Foreseeing from small pieces where a 2-RDM bound needs help: 10 electrons in 8 orbitals of the singlet N[C]S with its C–S bond stretched to 3.80 Å

The singlet CH₃NS (SMILES N[C]S), with its C–S bond stretched from 1.70 to 3.80 Å. Bond lengths in Å: N–C 1.31. We keep 10 electrons in 8 localized RHF/def2-SVP orbitals, and freeze the other 22. Filled in the mean field: 1 = σ(N–C), 2 = σ(C–S), 3 = π(N–C), 4 = sp(C), 5 = p(S). Empty: 6 = π*(N–C), 7 = σ*(C–S), 8 = σ*(N–C).

H = Σ h_pq E_pq + ½ Σ (pq|rs)(E_pq E_rs − δ_qr E_ps), where E_pq = a_p†a_q + b_p†b_q, and a and b annihilate up and down electrons. Our bounds are for this finite model, defined by these rounded integrals, with h_pq = h_qp, (pq|rs) = (qp|rs) = (rs|pq) and all others zero. Repulsion integrals under 8 were replaced by their mean field. All energies are in millihartree.
h11 = −4617, h22 = −2498, h33 = −3544, h44 = −3494, h55 = −2168, h66 = −3390, h77 = −3203, h88 = −3263, h12 = −5, h14 = −114, h18 = 12, h24 = −31, h27 = −478, h28 = 21, h35 = −2, h36 = 79, h47 = −62, h48 = 143, h78 = 10
(11|11) = 841, (11|22) = 214, (11|33) = 588, (11|44) = 421, (11|55) = 125, (11|66) = 529, (11|77) = 428, (11|88) = 719, (22|22) = 345, (22|33) = 184, (22|44) = 237, (22|55) = 340, (22|66) = 220, (22|77) = 281, (22|88) = 220, (33|33) = 568, (33|44) = 337, (33|55) = 118, (33|66) = 453, (33|77) = 331, (33|88) = 537, (44|44) = 644, (44|55) = 140, (44|66) = 520, (44|77) = 472, (44|88) = 479, (55|55) = 466, (55|66) = 131, (55|77) = 205, (55|88) = 128, (66|66) = 552, (66|77) = 435, (66|88) = 543, (77|77) = 448, (77|88) = 448, (88|88) = 688
(13|13) = 70, (14|14) = 8, (16|16) = 21, (17|17) = 19, (18|18) = 160, (24|24) = 20, (25|25) = 19, (27|27) = 120, (34|34) = 15, (36|36) = 112, (38|38) = 29, (46|46) = 84, (47|47) = 76, (48|48) = 42, (67|67) = 20, (68|68) = 39, (78|78) = 30
(11|14) = −8, (11|18) = 57, (11|27) = 142, (11|28) = −10, (11|36) = 33, (11|48) = −67, (22|18) = −23, (22|24) = 8, (22|27) = −57, (22|36) = −23, (22|47) = 17, (33|14) = −8, (33|18) = 84, (33|27) = 99, (33|36) = 92, (33|48) = −48, (44|18) = −92, (44|27) = 158, (44|36) = −105, (44|48) = 54, (44|78) = 12, (55|27) = −112, (55|36) = −8, (55|47) = 14, (66|14) = 8, (66|18) = −44, (66|27) = 143, (66|36) = −50, (66|48) = −13, (77|14) = 12, (77|18) = −71, (77|27) = 106, (77|36) = −64, (77|47) = 9, (88|18) = 18, (88|27) = 149, (88|28) = −10, (88|36) = 8, (88|48) = −39
(12|17) = 10, (12|47) = 12, (12|78) = −12, (13|34) = 8, (13|38) = 17, (13|46) = −29, (13|68) = 42, (14|18) = −23, (14|36) = −16, (14|48) = −9, (16|34) = −11, (16|38) = 22, (16|46) = 18, (16|68) = −13, (17|24) = 11, (17|28) = −10, (17|47) = 21, (17|78) = −21, (18|27) = −32, (18|36) = 102, (18|48) = −19, (24|47) = 38, (24|78) = −12, (25|57) = −11, (26|67) = 10, (27|36) = −28, (28|47) = −11, (28|78) = 13, (34|38) = −10, (34|46) = −33, (34|68) = 11, (36|48) = −17, (37|67) = −9, (38|46) = 11, (46|68) = −27, (47|78) = −24

We want to raise a lower bound on the energy E of the lowest singlet. In a large molecule, trying every condition would be too slow. Can small pieces of it, as in the method of increments, tell us which to add? The variational 2-RDM (two-electron reduced density matrix) lower bound, or bootstrap, is a semidefinite program. Its unknowns are the one- and two-body moments (expectation values), and it minimizes ⟨H⟩ under conditions that the true state meets. The moments that it finds, the minimizer, need not be those of any state. They can be taken real, and averaged over spin rotations and the changes of orbitals' signs that leave H unchanged. We start with the sum rules ⟨N⟩ = 10, ⟨E_pq N⟩ = 10⟨E_pq⟩ and ⟨S²⟩ = 0, and with ⟨O†O⟩ ≥ 0 for every O that removes two electrons (the P condition), adds two (Q) or moves one (G). At each step we try several further conditions, and keep the cheapest that gains at least nine tenths as much as the best.

For orbital 1, say, α1 = a1†a1, β1 = b1†b1, α1′ = 1 − α1, n1 = E11, m1 = 2 − n1, S1 is its spin, and z1, s1 and d1 project on zero, single and double occupation. A configuration lists the number of electrons in each orbital. The upper bound comes from a truncated configuration-interaction (CI) trial state, here multireference CISD (up to two electrons moved from 22222000, 20222020 or 21222010), at −19331.911. Its main configurations, with their weights rounded down, are 22222000 74.9%, 20222020 12.7%, 21222010 8.2%, 22202200 0.77%, 22022200 0.70%, 12122101 0.52%. We build several such states with the help of full CI, which is affordable here, and pick one with a small error. Full CI also guides the search, by showing how much is left to gain. Numbers are computed in floating point unless they are called proved. Proved bounds are rounded outwards. Unproved energies and gains can be off by 1 in their last digit, as we round them so that they add up. Working uses the printed numbers, an expectation value given without working uses the unrounded moments, and a 0 may be a small number rounded.

We group each empty orbital with the filled one with which it has the largest exchange integral (pq|pq), which gives {1,8}, {2,7}, {3,6}, {4} and {5}. A piece is a few of these groups, with the other orbitals frozen at their mean-field occupations. P, Q and G are exact for two electrons or two holes, so the error starts with pairs of groups. We compare them with the lowest singlet of each such piece that has two to four empty orbitals.
piece | filled orbitals | largest integral that excites both | gap
{1,2,7,8} | σ(N–C) and σ(C–S) | (18|27) = −32 | 1.532
{1,3,6,8} | σ(N–C) and π(N–C) | (18|36) = 102 | 0.733
{2,3,6,7} | σ(C–S) and π(N–C) | (27|36) = −28 | 1.076
If these errors simply added, the whole bound's would be 3.341.

Step 1. P, Q and G give −19347.381, which leaves a gap of 15.470. We show a few of the moments, rounded, in units of 10⁻⁴. We mostly pick ones that differ a lot from the trial state's, or that a test below depends on.
moment | meaning | trial state | minimizer
m1m2 | holes in σ(N–C) times holes in σ(C–S) | 53 | 179
m1n8 | holes in σ(N–C) times electrons in σ*(N–C) | 195 | 335
m3m4 | holes in π(N–C) times holes in sp(C) | 12 | 463
m3n6 | holes in π(N–C) times electrons in π*(N–C) | 425 | 829
n6n7 | electrons in π*(N–C) times electrons in σ*(C–S) | 162 | 679
E81² | a pair from σ(N–C) to σ*(N–C) | −1053 | −1345
E81E63 | electrons from σ(N–C) to σ*(N–C) and from π(N–C) to π*(N–C) | −1491 | −1801
Against the trial state, the minimizer changes the terms of H that move no electrons by +19.37. Among the others, it saves most on moving two electrons from σ(N–C) and π(N–C) to π*(N–C) and σ*(N–C) (−7.50), then a pair from σ(N–C) to σ*(N–C) (−4.67), then a pair from π(N–C) to π*(N–C) (−4.51).
With K = n6 + n7 + n8 electrons excited, ⟨K(K − 1)⟩/⟨K⟩ would be 1 for double excitations alone. It is 0.89 in the trial state and 1.26 in the minimizer, whose excitations come in larger bunches.

To find the numbered tests, we scan thousands of simple inequalities at the minimizer, and pick a few that it breaks, favouring short ones with a large estimated gain.

Erdahl's T2 condition is ⟨O†O + OO†⟩ ≥ 0 for any sum O of products of a creator followed by two annihilators. The three-body terms cancel.
(1) This tests the amplitude for moving a pair from sp(C) to π*(N–C) with the T2 operators u = b4†a3a6, v = b3†a4a6 and w = b6†a3a4, writing (u,v) for ⟨u†v + vu†⟩.
(u,u) = ⟨α3β4′α6 + α3′β4α6′⟩ = ⟨½ m3 − ¼ m3m4 − ¼ m3n6 + ¼ m4n6 + ⅓ S3·S4 + ⅓ S3·S6 + ⅓ S4·S6⟩ = ½(464) − ¼(463) − ¼(829) + ¼(879) + ⅓(3) + ⅓(−68) + ⅓(−12) ≈ 103
(v,v) = ⟨β3′α4α6 + β3α4′α6′⟩ = ⟨½ m4 − ¼ m3m4 + ¼ m3n6 − ¼ m4n6 + ⅓ S3·S4 + ⅓ S3·S6 + ⅓ S4·S6⟩ = ½(539) − ¼(463) + ¼(829) − ¼(879) + ⅓(3) + ⅓(−68) + ⅓(−12) ≈ 116
(w,w) = ⟨α3α4β6′ + α3′α4′β6⟩ = ⟨1 − ½ m3 − ½ m4 − ½ n6 + ¼ m3m4 + ¼ m3n6 + ¼ m4n6 + ⅓ S3·S4 + ⅓ S3·S6 + ⅓ S4·S6⟩ = 10000 − ½(464) − ½(539) − ½(702) + ¼(463) + ¼(829) + ¼(879) + ⅓(3) + ⅓(−68) + ⅓(−12) ≈ 9665
(u,v) = ⟨−a4†b4†b3a3⟩ = ⟨−½ E43²⟩ = −½(228) = −114
(u,w) = ⟨−a6†b6†b4a4⟩ = ⟨−½ E64²⟩ = −½(−2495) = 1247.5
(v,w) = ⟨a6†b6†b3a3⟩ = ⟨½ E63²⟩ = ½(−2151) = −1075.5
For O = 6u − 2v − w, (O,O) = 36(103) + 4(116) + 9665 − 24(−114) − 12(1247.5) + 4(−1075.5) = −2699, which is impossible. The trial state gives 863.

(2) An odd number of electrons in σ(N–C), σ(C–S) and σ*(N–C) leaves a net spin. With Y = m1 − m2 − n8 + 1 and T = S1 + S2 + S8, Y + 2Tz is odd, so its square is at least 1, and averaging over rotations gives 3Y² + 4T² ≥ 3.
⟨Y²⟩ = ⟨1 + 3 m1 − m2 − n8 + 2 z1 + 2 z2 + 2 d8 − 2 m1m2 − 2 m1n8 + 2 m2n8⟩ = 10000 + 3(205) − 3505 − 265 + 2(53) + 2(1291) + 2(68) − 2(179) − 2(335) + 2(101) = 8843
⟨T²⟩ = ⟨¾ s1 + ¾ s2 + ¾ s8 + 2 S1·S2 + 2 S1·S8 + 2 S2·S8⟩ = ¾(100) + ¾(922) + ¾(128) + 2(10) + 2(−54) + 2(−27) = 720.5
⟨3Y² + 4T² − 3⟩ = 3(8843) + 4(720.5) − 30000 = −589, which is impossible. The trial state gives 169.

T1 is like T2, but for products of three annihilators. Braces limit O to some orbitals. Doublet or quartet limits O to that spin. We can ask that a few orbitals have a positive reduced density matrix, with only the electron numbers and spins that the other orbitals can complete. Its higher moments are new unknowns, shared with any other condition on those orbitals.
A condition's cost is its number of Lagrange multipliers: one for an equation or inequality, and r(r + 1)/2 for each spin block with r rows, which makes 6304 for P, Q and G. Its gain is the rise in the bound when we add it and solve again. Its gain in its piece is defined in the same way, for the piece made of its own orbitals, with the conditions kept so far that lie there.
condition | cost | gain in its piece | gain
T1 on {1,2,7,8} | 220 | 1.509 | 0.140
quartet T2 on {1,3,6,8} | 300 | 0.475 | 0.137
quartet T2 on {2,3,6,7} | 300 | 0.265 | 0.440
density matrix of {1,2,7,8} | 902 | 1.532 | 1.024
density matrix of {1,3,6,8} | 902 | 0.733 | 2.249
density matrix of {2,3,6,7} | 902 | 1.076 | 0.949
We keep the density matrix of {1,3,6,8}, and the gap falls to 13.221.

Step 2.
moment | meaning | trial state | minimizer
m1n7 | holes in σ(N–C) times electrons in σ*(C–S) | 55 | 310
m3m4 | holes in π(N–C) times holes in sp(C) | 12 | 426
m4n6 | holes in sp(C) times electrons in π*(N–C) | 426 | 869
n6n7 | electrons in π*(N–C) times electrons in σ*(C–S) | 162 | 654
E81E63 | electrons from σ(N–C) to σ*(N–C) and from π(N–C) to π*(N–C) | −1491 | −1769
⟨K(K − 1)⟩/⟨K⟩ is 1.20, against 0.89 in the trial state.

The negative eigenvalues of the whole T1 matrix, over spin orbitals, add up to −2286 in those units, with most weight on products of the orbitals 178 (10%), 467 (9%), 468 (8%) and 247 (7%). Those of T2 add up to −13464, led by 3†46 (4%), 2†46 (3%), 3†47 (3%) and 4†36 (3%).

(3) An odd number of electrons in σ(N–C), σ*(C–S) and σ*(N–C) leaves a net spin. With Y = m1 − n7 − n8 + 1 and T = S1 + S7 + S8, Y + 2Tz is odd, so 3Y² + 4T² ≥ 3.
⟨Y²⟩ = ⟨1 + 3 m1 − n7 − n8 + 2 z1 + 2 d7 + 2 d8 − 2 m1n7 − 2 m1n8 + 2 n7n8⟩ = 10000 + 3(203) − 3814 − 247 + 2(47) + 2(1478) + 2(59) − 2(310) − 2(299) + 2(210) = 8918
⟨T²⟩ = ⟨¾ s1 + ¾ s7 + ¾ s8 + 2 S1·S7 + 2 S1·S8 + 2 S7·S8⟩ = ¾(110) + ¾(859) + ¾(129) + 2(−7) + 2(−65) + 2(−3) = 673.5
⟨3Y² + 4T² − 3⟩ = 3(8918) + 4(673.5) − 30000 = −552, which is impossible. The trial state gives 165.

(4) This tests the amplitude for moving a pair from π(N–C) to sp(C) with the T1 operators u = a3b3a6, v = a4b4a6 and w = a6a7b7.
(u,u) = ⟨α3β3α6 + α3′β3′α6′⟩ = ⟨½ n6 + z3 − ½ m3n6⟩ = ½(669) + 138 − ½(768) = 88.5
(v,v) = ⟨α4β4α6 + α4′β4′α6′⟩ = ⟨½ n6 + z4 − ½ m4n6⟩ = ½(669) + 231 − ½(869) = 131
(w,w) = ⟨α6α7β7 + α6′α7′β7′⟩ = ⟨1 − ½ n6 − n7 + d7 + ½ n6n7⟩ = 10000 − ½(669) − 3814 + 1478 + ½(654) = 7656.5
(u,v) = ⟨a4†b4†b3a3⟩ = ⟨½ E43²⟩ = ½(212) = 106
(u,w) = ⟨a7†b7†b3a3⟩ = ⟨½ E73²⟩ = ½(546) = 273
(v,w) = ⟨a7†b7†b4a4⟩ = ⟨½ E74²⟩ = ½(−1362) = −681
For O = 8u − 8v − w, (O,O) = 64(88.5) + 64(131) + 7656.5 − 128(106) − 16(273) + 16(−681) = −7127.5, which is impossible. The trial state gives 4889.

T2′ extends T2 by letting each of its two squares add its own single annihilators, on any of the same orbitals, to O.
condition | cost | gain in its piece | gain
T1 on {1,2,7,8} | 220 | 1.509 | 0.141
quartet T2 on {1,3,6,8} | 300 | 0.000 | 0.000
quartet T2 on {2,3,6,7} | 300 | 0.265 | 0.370
T1 on {2,3,4,6,7} | 875 | 1.565 | 0.912
density matrix of {1,2,7,8} | 902 | 1.532 | 0.614
density matrix of {2,3,6,7} | 902 | 1.076 | 0.835
quartet T2 on {2,3,4,6,7} | 1275 | 2.309 | 1.107
T2′ on {1,3,6,8} | 2928 | 0.000 | 0.000
We keep quartet T2 on {2,3,4,6,7}, and the gap falls to 12.114.

Step 3.
moment | meaning | trial state | minimizer
n6 | electrons in π*(N–C) | 472 | 664
m1m4 | holes in σ(N–C) times holes in sp(C) | 3 | 168
m1n7 | holes in σ(N–C) times electrons in σ*(C–S) | 55 | 322
m1n8 | holes in σ(N–C) times electrons in σ*(N–C) | 195 | 303
E81E63 | electrons from σ(N–C) to σ*(N–C) and from π(N–C) to π*(N–C) | −1491 | −1789
⟨K(K − 1)⟩/⟨K⟩ is 1.08, against 0.89 in the trial state.

(5) This tests the amplitude for moving an electron from sp(C) to σ*(N–C) with the T2 operators u = b4†a1a8, v = b4†a1a4 and w = b2†a1a2.
(u,u) = ⟨α1β4′α8 + α1′β4α8′⟩ = ⟨½ m1 − ¼ m1m4 − ¼ m1n8 + ¼ m4n8 + ⅓ S1·S4 + ⅓ S1·S8 + ⅓ S4·S8⟩ = ½(207) − ¼(168) − ¼(303) + ¼(152) + ⅓(−16) + ⅓(−66) + ⅓(0) ≈ −3.6, which is already impossible
(v,v) = ⟨α1α4β4′ + α1′α4′β4⟩ = ⟨½ m4 − z4 + ⅔ S1·S4⟩ = ½(482) − 207 + ⅔(−16) ≈ 23.3
(w,w) = ⟨α1α2β2′ + α1′α2′β2⟩ = ⟨½ m2 − z2 + ⅔ S1·S2⟩ = ½(3597) − 1321 + ⅔(10) ≈ 484
(u,v) = ⟨−a8†a4α1′ + a8†a4β4′⟩ = ⟨½ E84m4 − ⅙ E84m1 − ⅙ E81E14⟩ = ½(17) − ⅙(−14) − ⅙(−20) ≈ 14.2
(u,w) = ⟨−a8†b2†b4a2⟩ = ⟨⅙ E84m2 − ⅓ E82E24⟩ = ⅙(−114) − ⅓(−299) ≈ 81
(v,w) = ⟨−a2†b4†b2a4⟩ = ⟨⅔ S2·S4⟩ = ⅔(−29) ≈ −19.3
For O = 6u − 3v − w, (O,O) = 36(−3.6) + 9(23.3) + 484 − 36(14.2) − 12(81) + 6(−19.3) ≈ −1035, which is impossible. The trial state gives 534.

From here on, if no candidate gains much, we also try T2′ on one or two pieces of three groups, which we pick by an estimate on the whole molecule.
condition | cost | gain in its piece | gain
T1 on {1,3,6,8} | 220 | 0.000 | 0.000
T1 on {2,3,6,7} | 220 | 0.265 | 0.000
quartet T2 on {1,2,7,8} | 300 | 1.509 | 0.191
T1 on {1,2,5,7,8} | 875 | 1.503 | 0.210
T1 on {2,3,4,6,7} | 875 | 0.063 | 0.190
T2′ on {1,2,4,7,8} | 10455 | 2.642 | 3.839
T2′ on {1,3,4,6,8} | 10455 | 0.785 | 2.001
We keep T2′ on {1,2,4,7,8}, and the gap falls to 8.275.

Step 4.
moment | meaning | trial state | minimizer
m5 | holes in p(S) | 0 | 93
m1m5 | holes in σ(N–C) times holes in p(S) | 0 | 53
m1n8 | holes in σ(N–C) times electrons in σ*(N–C) | 195 | 251
m3m4 | holes in π(N–C) times holes in sp(C) | 12 | 196
E81E63 | electrons from σ(N–C) to σ*(N–C) and from π(N–C) to π*(N–C) | −1491 | −1715
Against the trial state, the minimizer changes the terms of H that move no electrons by +14.10. Among the others, it saves most on moving two electrons from σ(N–C) and π(N–C) to π*(N–C) and σ*(N–C) (−4.92), then a pair from π(N–C) to π*(N–C) (−3.78), then a pair from sp(C) to σ*(C–S) (−2.40).

The negative eigenvalues of T1 add up to −521, led by 467 (16%), 168 (10%), 368 (9%) and 366 (7%). Those of T2 add up to −3387, led by 2†46 (4%), 4†36 (3%), 6†36 (3%) and 4†46 (3%).

(6) This tests the spins and occupations of σ(N–C), p(S) and σ*(N–C) with the T2 operators u = a5†a1a8, v = b5†a1b8 and w = b5†b1a8.
(u,u) = ⟨α1α5′α8 + α1′α5α8′⟩ = ⟨½ m1 − ¼ m1m5 − ¼ m1n8 + ¼ m5n8 − ⅓ S1·S5 + ⅓ S1·S8 − ⅓ S5·S8⟩ = ½(178) − ¼(53) − ¼(251) + ¼(46) − ⅓(11) + ⅓(−60) − ⅓(10) = −2.5, which is already impossible
(v,v) = ⟨α1β5′β8 + α1′β5β8′⟩ = ⟨½ m1 − ¼ m1m5 − ¼ m1n8 + ¼ m5n8 + ⅓ S1·S5 − ⅓ S1·S8 − ⅓ S5·S8⟩ = ½(178) − ¼(53) − ¼(251) + ¼(46) + ⅓(11) − ⅓(−60) − ⅓(10) ≈ 45
(w,w) = ⟨β1β5′α8 + β1′β5α8′⟩ = ⟨½ m1 − ¼ m1m5 − ¼ m1n8 + ¼ m5n8 − ⅓ S1·S5 − ⅓ S1·S8 + ⅓ S5·S8⟩ = ½(178) − ¼(53) − ¼(251) + ¼(46) − ⅓(11) − ⅓(−60) + ⅓(10) ≈ 44
(u,v) = ⟨a5†b8†b5a8⟩ = ⟨−⅔ S5·S8⟩ = −⅔(10) ≈ −6.7
(u,w) = ⟨a1†b5†b1a5⟩ = ⟨−⅔ S1·S5⟩ = −⅔(11) ≈ −7.3
(v,w) = ⟨−a1†b8†b1a8⟩ = ⟨⅔ S1·S8⟩ = ⅔(−60) = −40
For O = 2u + v + w, (O,O) = 4(−2.5) + 45 + 44 + 4(−6.7) + 4(−7.3) + 2(−40) = −57, which is impossible. The trial state gives 32.

condition | cost | gain in its piece | gain
quartet T2 on {1,2,7,8} | 300 | 1.509 | 0.000
quartet T2 on {1,3,6,8} | 300 | 0.000 | 0.000
quartet T2 on {2,3,6,7} | 300 | 0.265 | 0.000
quartet T2 on {2,3,5,6,7} | 1275 | 0.260 | 0.003
quartet T2 on {1,2,3,6,7,8} | 4095 | 1.799 | 0.066
T2′ on {1,2,5,7,8} | 10455 | 1.534 | 0.063
T2′ on {1,3,4,6,8} | 10455 | 0.785 | 1.199
We keep T2′ on {1,3,4,6,8}, and the gap falls to 7.076.

Step 5.
moment | meaning | trial state | minimizer
m5 | holes in p(S) | 0 | 83
n6 | electrons in π*(N–C) | 472 | 629
S5·S6 | spin correlation of p(S) and π*(N–C) | 0 | −48
E63² | a pair from π(N–C) to π*(N–C) | −1748 | −2084
E81E63 | electrons from σ(N–C) to σ*(N–C) and from π(N–C) to π*(N–C) | −1491 | −1663

condition | cost | gain in its piece | gain
quartet T2 on {1,3,6,8} | 300 | 0.000 | 0.000
density matrix of {1,2,7,8} | 902 | 1.532 | 0.025
density matrix of {2,3,6,7} | 902 | 1.076 | 0.239
quartet T2 on {1,2,5,7,8} | 1275 | 1.495 | 0.018
quartet T2 on {1,3,5,6,8} | 1275 | 0.000 | 0.059
quartet T2 on {1,2,3,6,7,8} | 4095 | 1.799 | 0.053
T2′ on {1,2,3,6,7,8} | 30201 | 3.058 | 0.716
We keep T2′ on {1,2,3,6,7,8}, and the gap falls to 6.360.

At three of the five steps, a condition with the largest gain in its piece also gained most in the whole. These five additions cost 53288. Leaving out each addition in turn would lose 0.036, 0.067, 2.632, 0.916 and 0.716. For comparison, P, Q and G would leave 9.134 with all of T1 at a cost of 15792, or 3.277 with all of T2′ at a cost of 164856.

For the conditions that we kept, the Lagrange multipliers write H as a constant plus terms with nonnegative expectation values (a sum-of-squares certificate, too long to print). Rounding them and the trial state, checking in exact arithmetic and rounding the result outwards proves −19338.271 ≤ E ≤ −19331.910.
Evaluating the certificate in the trial state shows where the remaining gap is, rounded so as to add up: 0.149 in P, 0.609 in Q, 2.476 in G, 0.240 in the density matrix of {1,3,6,8}, 0.161 in quartet T2 on {2,3,4,6,7}, 0.933 in T2′ on {1,2,4,7,8}, 0.681 in T2′ on {1,3,4,6,8} and 1.111 in T2′ on {1,2,3,6,7,8}. Full CI gives −19334.764, so 2.853 of the gap is the trial state's own error.